Metropolis dynamics of an Ising chain with second-neighbour coupling

Each site of an infinite chain has a spin + or −. A configuration's weight has a factor 4 for each pair of equal neighbours, 2 for each equal pair at distance 2 and 4 for each + spin. Each site flips at the rate min(1, new weight/old weight). Bound the generator's gap Δ in equilibrium.

All bounds are rounded outwards (lower ones down, upper ones up). The percentage width comes from the printed bounds, as does the percentage after “at least”, which is rounded down.

Minus the generator is H = Σhᵢ, where hᵢ flips site i (the dot), and is a projector times the sum g of its two rates:
context | + → − | − → + | g
++·++ | 1/256 | 1 | 257/256
++·+− −+·++ | 1/64 | 1 | 65/64
++·−+ +−·++ −+·+− | 1/16 | 1 | 17/16
++·−− +−·+− −+·−+ −−·++ | 1/4 | 1 | 5/4
+−·−+ −+·−− −−·+− | 1 | 1 | 2
+−·−− −−·−+ | 1 | 1/4 | 5/4
−−·−− | 1 | 1/16 | 17/16

Path coupling gives Δ ≥ κ if a one-site difference between two copies always heals faster, by κ, than it spreads. It spreads to a neighbour at the difference of that neighbour's two flip rates. The worst contexts, one for each net rate:
context | healing rate | spreading rates at offsets −2,−1,1,2 | net
+−−−·−++− | 5/4 | 3/4, 15/16, 0, 3/4 | −19/16
++−−·−−−+ | 17/16 | 0, 3/4, 15/16, 3/4 | −11/8
+−−−·−−−− | 17/16 | 3/4, 15/16, 15/16, 3/16 | −7/4
+−−−·++−− | 5/4 | 3/4, 3/4, 15/16, 3/4 | −31/16
+−−−·−−−+ | 17/16 | 3/4, 15/16, 15/16, 3/4 | −37/16
So it fails.

On 2 free sites (in parentheses) between fixed ones, the slowest blocks of H are
++(++,+−,−+,−−)−+ (and 1 more with this spectrum): [[5,−4,−1,0], [−64,80,0,−16], [−64,0,128,−64], [0,−64,−64,128]]/64, characteristic polynomial x(256x³ − 1364x² + 2069x − 910), eigenvalues 0, 0.791, 1.46, 3.08
+−(++,+−,−+,−−)+− (and 2 more with this spectrum): [[2,−1,−1,0], [−16,32,0,−16], [−16,0,32,−16], [0,−16,−16,32]]/16, characteristic polynomial x(x − 2)(8x² − 33x + 19), eigenvalues 0, (33 − √481)/16, 2, (33 + √481)/16
+−(++,+−,−+,−−)−+: [[2,−1,−1,0], [−4,8,0,−4], [−4,0,8,−4], [0,−1,−1,2]]/4, eigenvalues 0, 1/2, 2, 5/2
+−(++,+−,−+,−−)−− (and 3 more with this spectrum): [[20,−16,−4,0], [−16,32,0,−16], [−16,0,32,−16], [0,−4,−1,5]]/16, characteristic polynomial x(x − 2)(64x² − 228x + 125), eigenvalues 0, (57 − √1249)/32, 2, (57 + √1249)/32

On 3 free sites, the slowest blocks of H are
+−(+++,++−,+−+,+−−,−++,−+−,−−+,−−−)−+ (and 1 more with this spectrum): [[3,−1,−1,0,−1,0,0,0], [−16,36,0,−16,0,−4,0,0], [−16,0,48,−16,0,0,−16,0], [0,−16,−16,48,0,0,0,−16], [−16,0,0,0,36,−4,−16,0], [0,−16,0,0,−16,48,0,−16], [0,0,−16,0,−16,0,48,−16], [0,0,0,−4,0,−1,−4,9]]/16, characteristic polynomial x(4x² − 21x + 23)(1024x⁵ − 12288x⁴ + 52780x³ − 98055x² + 73429x − 13938), eigenvalues 0, 0.279, 1.37, (21 − √73)/8, 2.21, …
+−(+++,++−,+−+,+−−,−++,−+−,−−+,−−−)−− (and 1 more with this spectrum): [[6,−4,−1,0,−1,0,0,0], [−16,36,0,−16,0,−4,0,0], [−16,0,48,−16,0,0,−16,0], [0,−16,−4,36,0,0,0,−16], [−16,0,0,0,48,−16,−16,0], [0,−16,0,0,−16,48,0,−16], [0,0,−16,0,−16,0,48,−16], [0,0,0,−4,0,−1,−1,6]]/16, characteristic polynomial x(8x − 11)(4x² − 21x + 23)(32x⁴ − 340x³ + 1183x² − 1439x + 309), eigenvalues 0, 0.270, 11/8, (21 − √73)/8, 2.21, …

The transfer matrix on ++, +−, −+, −− is [[32,1,0,0], [0,0,8,4], [16,2,0,0], [0,0,4,8]]. From x⁴ − 40x³ + 240x² + 480x − 2304 = 0 its top eigenvalue is 32.14, with left vector (1, 0.03165, 0.008531, 0.005245) and right (1, 0.1365, 0.5064, 0.08392). Unrounded, these give P(+++) = 0.987, P(++−) = 0.00421, P(+−+) = 0.00395, P(+−−) = 0.000328, P(−++) = 0.00421, P(−+−) = 0.0000718, P(−−+) = 0.000328, P(−−−) = 0.000109, which add up to 1 before rounding.

Upper bounds. A test function Σₓe^(ikx)uₓ gives Δ ≤ f/S, its Dirichlet form over its variance, per site. Below, [w] is 1 where the string w occurs and 0 elsewhere. For u = spin at k = 0, f sums probability × rate × |change|² over one direction of each move that contributes: +(−→+) 0.00428 × 1 × 4; −(−→+)+ 0.000328 × 1 × 4; +−(−→+)−+ 0.0000613 × 1 × 4; +−(−→+)−− 0.0000203 × 1/4 × 4; −−(−→+)−+ 0.0000203 × 1/4 × 4; −−(−→+)−− 6.73×10⁻⁶ × 1/16 × 4. S is the Fourier sum of the covariances at all distances, and both come from unrounded values. The best few distinct bounds from each length of string, with k the best multiple of π/2 or π/3 for each u:
u | mean | covariance at distance 0, 1, … | k | S | f | Δ ≤
spin | 0.991 | 0.0188, 0.00166, 0.000633 | 0 | 0.0237 | 0.0187 | 0.790
[++] | 0.991 | 0.00892, 0.00471, 0.000517 | 0 | 0.01980 | 0.01647 | 0.832
[+−] | 0.00428 | 0.00426, −0.0000183, 0.0000480 | 0 | 0.004330 | 0.004025 | 0.930
[+++] | 0.987 | 0.0130, 0.00884, 0.00467 | 0 | 0.04150 | 0.03556 | 0.857
[++−] | 0.00421 | 0.00419, −0.0000177, −0.0000177 | 0 | 0.004116 | 0.003834 | 0.932
[++++] | 0.983 | 0.0171, 0.0129, 0.00877, 0.00463 | 0 | 0.0712 | 0.0621 | 0.873
Optimizing u on 3, 4, 5, 7, 9 sites (4, 8, 16, 64, 256 parameters, 0.5 s) gives Δ ≤ 0.766, 0.749, 0.741, 0.733, 0.731 at k = 0.

Lower bounds. Let εₘ be the least nonzero level of m consecutive terms with the worst fixed boundary. Terms more than 2 apart commute, so their products are ≥ 0, and ‖h‖ ≤ 2. Squaring the block and adding its translates, as Knabe did, then gives Δ ≥ (mεₘ − 2² × 2)/(m − 2), which no length below makes positive. More flexibly, a semidefinite program makes Σᵢⱼhᵢhⱼ/(m − |i − j|) − γΣhᵢ/m + Y⊗1 − 1⊗Y ≥ 0 on the block, where Y acts on the excited states of m − 1 terms, within each class of strings that they connect. Over all translates Y cancels and only distant products are missing, so H² ≥ γH and Δ ≥ γ.
m | largest matrix | εₘ ≥ | that boundary | unknowns in Y | γ | seconds
3 | 8 | 0.2702 | +−…−− | 96 | fails (≈ −0.094) | 0.03
4 | 16 | 0.1538 | −−…−− | 448 | 0.101 | 0.1
5 | 32 | 0.1311 | −−…−− | 1920 | 0.215 | 2
6 | 64 | 0.1412 | −−…−− | 7936 | 0.298 | 84
7 | 128 | 0.1630 | −−…−− | – | not run | 0.1
8 | 256 | 0.1894 | −−…−− | – | not run | 0.9

What mattered at m = 5. Each version of that inequality is limited by a worst block state (uncertified), whose products at distance 0, 1, … add up to about the best γ, in units of its energy. With Y = 0 it has 9, 24, 34, 24, 9% of its energy on successive terms, whereas Y forces equal shares.
version | % of its energy in the leading contexts | products by distance | γ
Y = 0 | −−·−−: 29, ++·−−: 18, −−·++: 18, −+·−−: 10, the rest: 25 | 1.325, −1.210, −0.407, 0.068, 0.008 | none
no products beyond distance 2 | −−·−−: 30, ++·−−: 16, −−·++: 16, −+·−−: 10, the rest: 28 | 1.319, −1.045, −0.349 | none
full | −−·−−: 35, ++·−−: 15, −−·++: 15, −+·−−: 9, the rest: 26 | 1.307, −1.020, −0.283, 0.144, 0.067 | 0.215

So 0.298 ≤ Δ ≤ 0.731, a width of 59% of the upper bound. The level ε₈ ≤ 0.1895, with 4, 9, 17, 20, 20, 17, 9, 4% of its energy on successive terms, lies at least 36% below Δ: the ends put it inside the bulk gap.